Boundary terms in a cluster bound for the attractive Hubbard model on the body-centred cubic lattice at n = 1/5

Spin-½ electrons move on an infinite three-dimensional lattice. The bond vectors, in the lattice basis, are (1,0,0), (0,1,0), (0,0,1), (1,1,1). Each site has eight bonds.

  H = −Σ_bonds t T_ij + Σ_sites U d_i,

with T_ij = Σ_σ (c†_iσ c_jσ + h.c.), n_i = n_i↑ + n_i↓ and d_i = n_i↑ n_i↓. Here t = 1 and U = −6. There are n = 1/5 electrons per site, and e is the ground-state energy per site.

Take the cluster 000 011 101 110 111 222, with sites numbered 1 to 6 in that order. Sites are named by position, so 100 is the site at (1,0,0). Which equalities between the means of equivalent operators raise its lower bound on e most, starting from equal weights?

Bounds are rounded outwards (lower ones down, upper ones up). Gaps and percentages come from the printed numbers.

Averaging a ground state over the lattice's symmetries keeps its energy and gives equivalent terms equal means. So if a cluster operator h has the same total coefficient, for each type of term, as one cell of H − μ Σ n_i, then e − 0.2μ = ⟨h⟩, which is at least the lowest level λ of h over all sectors of particle number and Sᶻ. Each bound has its own best μ, and a cluster's means refer to a mixture of the lowest states of h with the right density. The cluster has the bonds 15 25 35 45 56. Equal weights give
  h = −0.8(T_15 + T_25 + T_35 + T_45 + T_56) − (d_1 + d_2 + d_3 + d_4 + d_5 + d_6) − μ[(1/6)(n_1 + n_2 + n_3 + n_4 + n_5 + n_6)],
and e ≥ −2.3564 at μ ≈ −11.78. The largest sector has 400 states. Some of the means that should agree are (uncertified)
  d_1 0.008, d_2 0.008, d_5 0.201, d_6 0.008;
  n_1 0.106, n_2 0.106, n_5 0.672, n_6 0.106.

Upper bounds come from trial states. Uncorrelated sites, filled at random so as to minimize just the on-site terms, have energy −0.6. A BCS state (on-site pair amplitudes up to 0.13) gives e ≤ −1.1328. Separate rods holding 7/12 of the bonds, in matrix-product states of bond dimension 50, give e ≤ −0.9692. A gap is the distance from a lower bound to −1.1328, relative to the energy −0.6 + 1.1328 = 0.5328 gained over the uncorrelated sites.

If operators F and G are equivalent in the lattice, a multiple of F − G may be added to h, and the best one forces ⟨F⟩ = ⟨G⟩. Below, operators are averaged over the permutations generated by (3 4) and (2 3). We write X_ij = Σ_σ (c†_iσ c_jσ + h.c.) n_i,−σ and R_kij = c†_k↑ c†_k↓ (c_i↓ c_j↑ + c_j↓ c_i↑) + h.c. For the three types of operator whose means disagree most, among simple ones on up to three orbitals, imposing just the most violated relation gives
  n_5 − n_6, with mean 0.566: e ≥ −2.1100;
  X_51 − X_65, with mean 0.235: e ≥ −2.2982;
  d_5 − d_6, with mean 0.193: e ≥ −2.1717.
Each step below makes such trials and keeps the best, reoptimizing all coefficients. An arrow is a translation, and ~ another symmetry.
step | F | G | their sites | ⟨F⟩, ⟨G⟩ before | both after | lower bound | its rise as a share of the starting gap
1 | n_5 | n_6 | 111 → 222 | 0.672, 0.106 | 0.429 | −2.1100 | 20%
2 | n_6 | n_1 | 222 → 000 | 0.429, 0.086 | 0.326 | −1.9739 | 11%
3 | n_5 | n_2 | 111 → 011 | 0.326, 0.074 | 0.200 | −1.7611 | 17%
4 | X_25 | X_56 | 011 111 ~ 111 222 | 0.104, 0.074 | 0.090 | −1.7488 | 1.0%
5 | X_65 | X_52 | 222 111 ~ 111 011 | 0.106, 0.074 | 0.077 | −1.7397 | 0.7%
6 | X_16 | X_61 | 000 222 ~ 222 000 | 0.094, 0.068 | 0.081 | −1.7330 | 0.5%
7 | R_256 | R_625 | 011 111 222 ~ 222 011 111 | 0.087, 0.076 | 0.081 | −1.7323 | 0.1%

At step 3 the largest mismatch, 0.316 between T_56 and T_25, would have gained 0.1103, against 0.2128 for the one kept. Steps 4, 5, 6 and 7 bring in operators that h did not contain. Rounded to three decimals, the final certificate, at μ = −8.661, adds to h
  1.287(n_5 − n_6) + 0.644(n_6 − n_1) + 1.931(n_5 − n_2) + 1.003(X_25 − X_56) + 0.877(X_65 − X_52) + 0.376(X_16 − X_61) + 0.125(R_256 − R_625).
With 0, 1, 2, … electrons the lowest levels are about 0.000, 0.10, −0.00002, 0.33, 0.41, 0.92, 1.01, 1.60, 1.61, 2.45, 2.45, 6.96, 11.32. The proved minimum gives e ≥ −0.0001 − 8.661 × 0.2 = −1.7323.

Optimizing the weights of H's terms imposes 8 relations and gives −1.7323. Whole families, with S_i the spin at i, P_ij = c†_i↑ c†_i↓ c_j↓ c_j↑ + h.c., Y_ij = Σ_σ (c†_iσ c_jσ + h.c.)(n_i,−σ − n_j,−σ)² and S_ij = ½ c†_i σ c_j + h.c. (σ being the Pauli matrices), add next to nothing to that. The trials were of T_ij, n_i n_j, S_i·S_j, P_ij, X_ij, Y_ij, n_i d_j, d_i d_j, n_k T_ij, S_k·S_ij, R_kij, d_k T_ij, n_k n_i n_j, n_k S_i·S_j and d_k S_i·S_j, alone and in combination.

The gap 0.5995 of the best bound splits among the terms of H by the difference of their uncertified means:
term | coefficient per site | mean in the bound | in the best trial state | part of the gap
d_i | −6 | 0.029 | 0.027 | 0.012
T_ij | −4 | 0.390 | 0.243 | 0.588

Result: −1.7323 ≤ e ≤ −1.1328, a gap of 113%. The lower bound comes from step 7, as worked above.